Casimir bounds for spins 1 on a polyhedron of 5 triangles, 2 quadrilaterals and 1 pentagon

All 8 sites have spin s = 1. H = Σ J Sᵢ·Sⱼ over 14 bonds:
J = 1 on 1–2, 1–5, 1–7, 2–3, 2–4, 3–4, 3–5, 4–5, 4–8, 5–6, 5–8, 6–7, 6–8, 7–8
Bound E₀, the lowest of its 6561 energies, by splitting H into solvable pieces.

Bounds are rounded outwards (lower ones down, upper ones up). Gaps, the slack and its shares come from the printed numbers.

If H is a sum of pieces, E₀ is at least the sum of their lowest eigenvalues. S(A) sums the spins on the sites A, so S(A)² = Σ s(s+1) + 2Σ Sᵢ·Sⱼ. Two such spins of sizes a and b, coupled to c (written a ⊗ b → c), have S(A)·S(B) = [c(c+1) − a(a+1) − b(b+1)]/2. Images are under (2 7)(3 6)(4 8).

Minimizing each bond, E₀ ≥ −14×1×(1 + 1) = −28. That would need S₅·S(1,3,4,6,8) = −5×2 = −10, below its minimum −6.

A star is a site with some of its neighbours. A linear program shares the couplings among stars:
  0.5 S₅·S(1,3,4,6,8) ≥ −0.5×1×(5 + 1) = −3
  0.5 S₄·S(2,3,5,8) ≥ −0.5×1×(4 + 1) = −2.5; likewise S₈·S(4,5,6,7)
  0.5 S₁·S(2,5,7) ≥ −0.5×1×(3 + 1) = −2
  0.5 S₂·S(1,3,4) ≥ −0.5×1×(3 + 1) = −2; likewise S₇·S(1,6,8)
  0.5 S₃·S(2,4,5) ≥ −0.5×1×(3 + 1) = −2; likewise S₆·S(5,7,8)
Pairs in several pieces get their full J: 2×0.5 = 1 on 1–2, 1–5, 2–3, 2–4, 3–4, 3–5, 4–5, 4–8 (and pairs equivalent by symmetry). So E₀ ≥ −3 − 2×2.5 − 2 − 2×2 − 2×2 = −18. No weights do better: ⟨Sᵢ·Sⱼ⟩ = −1 on 1–2, 1–7, 2–4, 3–4, 3–5, 4–5, 5–6, 5–8, 6–8, 7–8; −2 on 1–5, 2–3, 4–8, 6–7 obeys all such inequalities at this energy. But it makes S(2,3,4)² = 6 + 2×(−2 − 2×1) = −2, below its minimum 0.

Adding triangles:
  S₅·S(1,3,6) ≥ −1×(3 + 1) = −4
  S₁·S(2,7) ≥ −1×(2 + 1) = −3
  0.5 S(2,3,4)² ≥ 0; likewise S(6,7,8)²
  0.5 S(4,5,8)² ≥ 0
Subtract the squares' s(s+1) terms, 4.5×2 = 9. So E₀ ≥ −4 − 3 − 9 = −16. Bicliques such as S(2,5)·S(1,3,4) gain nothing.

S(A)², S(B)² and S(A)·S(B) commute, so mixed pieces are solvable too, bonded or not:
  S₅·S(1,3,4,6,8) + (1/6) S(1,3,4,6,8)² is least at 1 ⊗ 3 → 2: (−4) + (1/6)×12 = −2
  −(2/5) S₁·S(3,4,6,8) + (1/10) S(3,4,6,8)² is least at 1 ⊗ 2 → 3: −(2/5)×2 + (1/10)×6 = −1/5
  S₂·S(1,3,4) + (1/6) S(1,3,4)² is least at 1 ⊗ 3 → 2: (−4) + (1/6)×12 = −2 [2 images]
  −(2/5) S₁·S(4,8) + (7/30) S(4,8)² is least at 1 ⊗ 0 → 1: −(2/5)×0 + (7/30)×0 = 0
  −(4/15) S₃·S(1,8) + (1/15) S(1,8)² is least at 1 ⊗ 2 → 3: −(4/15)×2 + (1/15)×6 = −2/15 [2 images]
  −(4/15) S₃·S(6,8) + (1/15) S(6,8)² is least at 1 ⊗ 2 → 3: −(4/15)×2 + (1/15)×6 = −2/15 [2 images]
Pairs in several pieces get their full J: 2×1/3 − 4/15 − 2/5 = 0 on 1–3; 2×1/3 + 2/15 − 2×2/5 = 0 on 1–4; 2×1/3 + 1/5 + 2/15 = 1 on 3–4; 1/3 + 1/5 − 2×4/15 = 0 on 3–6, 3–8; 7/15 + 1/3 + 1/5 = 1 on 4–8 (and pairs equivalent by symmetry). Subtract the squares' s(s+1) terms, (97/30)×2 = 97/15. So E₀ ≥ −2 − 1/5 − 2×2 − 2×2/15 − 2×2/15 − 97/15 = −66/5.

Any state's mean energy bounds E₀ from above. A collinear state with 2, 5, 7 down frustrates 3–4, 4–8, 6–8 and gives −11×1 + 3×1 = −8. In a coupled state Sᵢ acts as gᵢS(A) (projection theorem), with g = 1 at first. Joining A to B adds the energy K times the product S(A)·S(B), where K = Σ J gᵢgⱼ over the bonds between them:
  Align S(1,6) to 2: g = 1/2.
  Align S(2,5,7) to 3: g = 1/3.
  Align S(3,8) to 2: g = 1/2.
  S(3,8) with S₄, 2 ⊗ 1 → 1: product (2 − 6 − 2)/2 = −3, K = 2×1×(1/2) = 1, energy −3; g scales by (6 − 3)/2 = 3/2 and −1/2.
  S(1,6) with S(3,4,8), 2 ⊗ 1 → 3: product (12 − 6 − 2)/2 = 2, K = 1×(1/2)×(3/4) = 0.375, energy 0.75; g scales by (6 + 2)/12 = 2/3 and 1/3.
  S(1,3,4,6,8) with S(2,5,7), 3 ⊗ 3 → 0: product (0 − 12 − 12)/2 = −12, K = 5×1×(1/3)×(1/3) + 4×1×(1/4)×(1/3) + 2×1×(−1/6)×(1/3) = 7/9, energy −28/3.
So E₀ ≤ −3 + 0.75 − 28/3 = −139/12, with S = 0.

method | certified E₀ | relative gap to −12.450
14 bonds | ≥ −28.000 | 125%
+ 68 stars | ≥ −18.000 | 45%
+ 5 triangles | ≥ −16.000 | 29%
+ 10 bicliques | ≥ −16.000 | 29%
9 pieces as above | ≥ −13.200 | 6.0%
best mixed pieces found (0.1 s) | ≥ −13.172 | 5.8%
SDP, ⟨O†O⟩ ≥ 0 for O linear in the spins (16 moments, <0.1 s) | ≥ −18.120 | 46%
SDP, O quadratic (230 moments, 0.1 s) | ≥ −12.763 | 2.5%
collinear | ≤ −8.000 | 36%
coupled | ≤ −11.583 | 7.0%
diagonalization (blocks ≤ 280, <0.1 s) | −12.451 to −12.450 | 0

Uncertified ⟨Sᵢ·Sⱼ⟩, averaged over images, in the ground state (coupled state in brackets): −1.340 (−1.333) on 1–2, −1.225 (−1.333) on 1–5, −1.151 (−1.167) on 2–3, −0.406 (−0.167) on 2–4, −0.622 (−0.375) on 3–4, −1.123 (−1.167) on 3–5, −0.223 (−0.167) on 4–5, −1.496 (−1.500) on 4–8. The last split's slack, −12.45 + 13.2 = 0.75, divides among its pieces by how far their means in that state (from unrounded correlations) exceed their minima:
piece | mean | minimum | share with images
S₂·S(1,3,4) + (1/6) S(1,3,4)² | −1.786 | −2 | 57%
−0.4 S₁·S(4,8) + (7/30) S(4,8)² | 0.123 | 0 | 16%
−(4/15) S₃·S(6,8) + (1/15) S(6,8)² | −0.084 | −2/15 | 13%
−(4/15) S₃·S(1,8) + (1/15) S(1,8)² | −0.096 | −2/15 | 10%
−0.4 S₁·S(3,4,6,8) + 0.1 S(3,4,6,8)² | −0.185 | −0.2 | 2%
S₅·S(1,3,4,6,8) + (1/6) S(1,3,4,6,8)² | −1.989 | −2 | 1%
Rounding makes the shares total 99%.

Diagonalization finds S = 0 for the ground state. It puts other total spins, led by 1, above −12.283, so at least 0.167 higher.